Casimir inequalities for the spin-½ Heisenberg chain of linked triangles

Each cell n ∈ ℤ has spins aₙ, bₙ and cₙ of length ½ (ħ = 1), and

H = Σₙ [aₙ·bₙ + bₙ·cₙ + aₙ·cₙ + cₙ·aₙ₊₁].

Bound the ground-state energy per cell, e, in exact rationals by adding angular momenta.

Bounds and percentage ranges are rounded outwards (lower ends down, upper ends up). The gap and percentages come from the printed bounds.

Averaged over n, let x = ⟨aₙ·bₙ + bₙ·cₙ⟩/2, y = ⟨aₙ·cₙ⟩ and z = ⟨cₙ·aₙ₊₁⟩, so that e = 2x + y + z. A block here is two groups of spins, with one coupling inside each and one between them. The pairs in a group of total length A add up to [A(A + 1) − Σs(s + 1)]/2, and groups of lengths A ≥ B have a scalar product in [−B(A + 1), AB]. A block's lowest level, averaged over its images under the lattice's symmetries, is a linear inequality on the means, and a linear program combines these.

Single bonds give x ≥ −3/4, y ≥ −3/4 and z ≥ −3/4, so e ≥ −3/2 − 3/4 − 3/4 = −3.

Blocks of three spins:
- (a₁ + b₁ + c₁)² ≥ 3/4 (spin ½ or more) puts its three pairs' sum at or above (3/4 − 3×3/4)/2, so 2x + y ≥ −3/4 (the last optimum had −9/4).
Then e = (2x + y) + z ≥ −3/4 − 3/4 = −3/2 = −1.5. An optimal point is x = −1/4, y = −1/4, z = −3/4. Such blocks of four, five or six gain nothing in x, y and z alone.

Bring in the uncoupled p = ⟨bₙ·aₙ₊₁ + cₙ·bₙ₊₁⟩/2 and q = ⟨aₙ·aₙ₊₁ + cₙ·cₙ₊₁⟩/2, which must cancel in the end:
- With a₂ + c₂ of length 0 or 1, 2 (a₂ + c₂)·(c₁ + b₂ + a₃) + 5 a₂·c₂ is at least 0 − 15/4 = −15/4 or −5 + 5/4 = −15/4, so 4x + 5y + 4z + 4q ≥ −15/4.
- (b₁ + c₁ + a₂)² ≥ 3/4 (spin ½ or more) puts its three pairs' sum at or above (3/4 − 3×3/4)/2, so x + z + p ≥ −3/4.
- With a₁ + b₁ of length 0 or 1, −2 a₂·(a₁ + b₁) + a₁·b₁ is at least 0 − 3/4 = −3/4 or −1 + 1/4 = −3/4, so x − 2p − 2q ≥ −3/4.
Then e = (3/8)(2x + y) + (1/8)(4x + 5y + 4z + 4q) + (1/2)(x + z + p) + (1/4)(x − 2p − 2q) ≥ −9/32 − 15/32 − 3/8 − 3/16 = −21/16 = −1.3125. An optimal point is x = −3/8, y = 0, z = −9/16, p = 3/16, q = 0.

All two-group blocks of up to six among seven consecutive spins (ordered a₁, b₁, c₁, a₂, …), with 12 unknowns, stay at −21/16. The uncoupled p and q were picked with hindsight, by trying subsets of the means in this program's certificate.

From above, take products of blocks in which two groups at full length are coupled to their least total spin. The projection theorem gives the moments, and a bond between blocks has their product. Periods of 1, 2 and 3 cells were searched.
- Single spins, repeated every cell: point a₁ up and b₁, c₁ down. Then x = (−1/4 + 1/4)/2 = 0, y = −1/4 and z = −1/4, so e ≤ −1/2 = −0.5.
- Pairs, repeated every two cells: couple a₁ with b₁ to a singlet, so that ⟨a₁·b₁⟩ = −3/4; likewise c₁ with a₂; likewise b₂ with c₂. Then x = (−2×3/4 + 2×0)/4 = −3/8, y = 0 and z = (−3/4 + 0)/2 = −3/8, so e ≤ −9/8 = −1.125.
- Up to five spins: nothing lower was found.

Numerically, weighted clusters of 13 spins certify e ≥ −1.2193 (0.7 s for the best cluster tried), and a matrix-product state of bond dimension 32 certifies e ≤ −1.2105 (1 s). The gap between the rational bounds −21/16 and −9/8 is 0.1875, about 15% of |e| ≈ 1.2105. By the numerical bounds, the rational lower bound's own error is 49 to 55% of that gap.

The matrix-product state has x = −0.344, y = 0.013, z = −0.536, p = 0.146 and q = −0.008 (uncertified). Its excess over −21/16 is the sum of each inequality's slack times its multiplier:

inequality | slack | multiplier | product
2x + y ≥ −3/4 | 0.075 | 3/8 | 0.028
4x + 5y + 4z + 4q ≥ −15/4 | 0.263 | 1/8 | 0.033
x + z + p ≥ −3/4 | 0.016 | 1/2 | 0.008
x − 2p − 2q ≥ −3/4 | 0.130 | 1/4 | 0.033

These products, from the rounded means, add up to 0.102.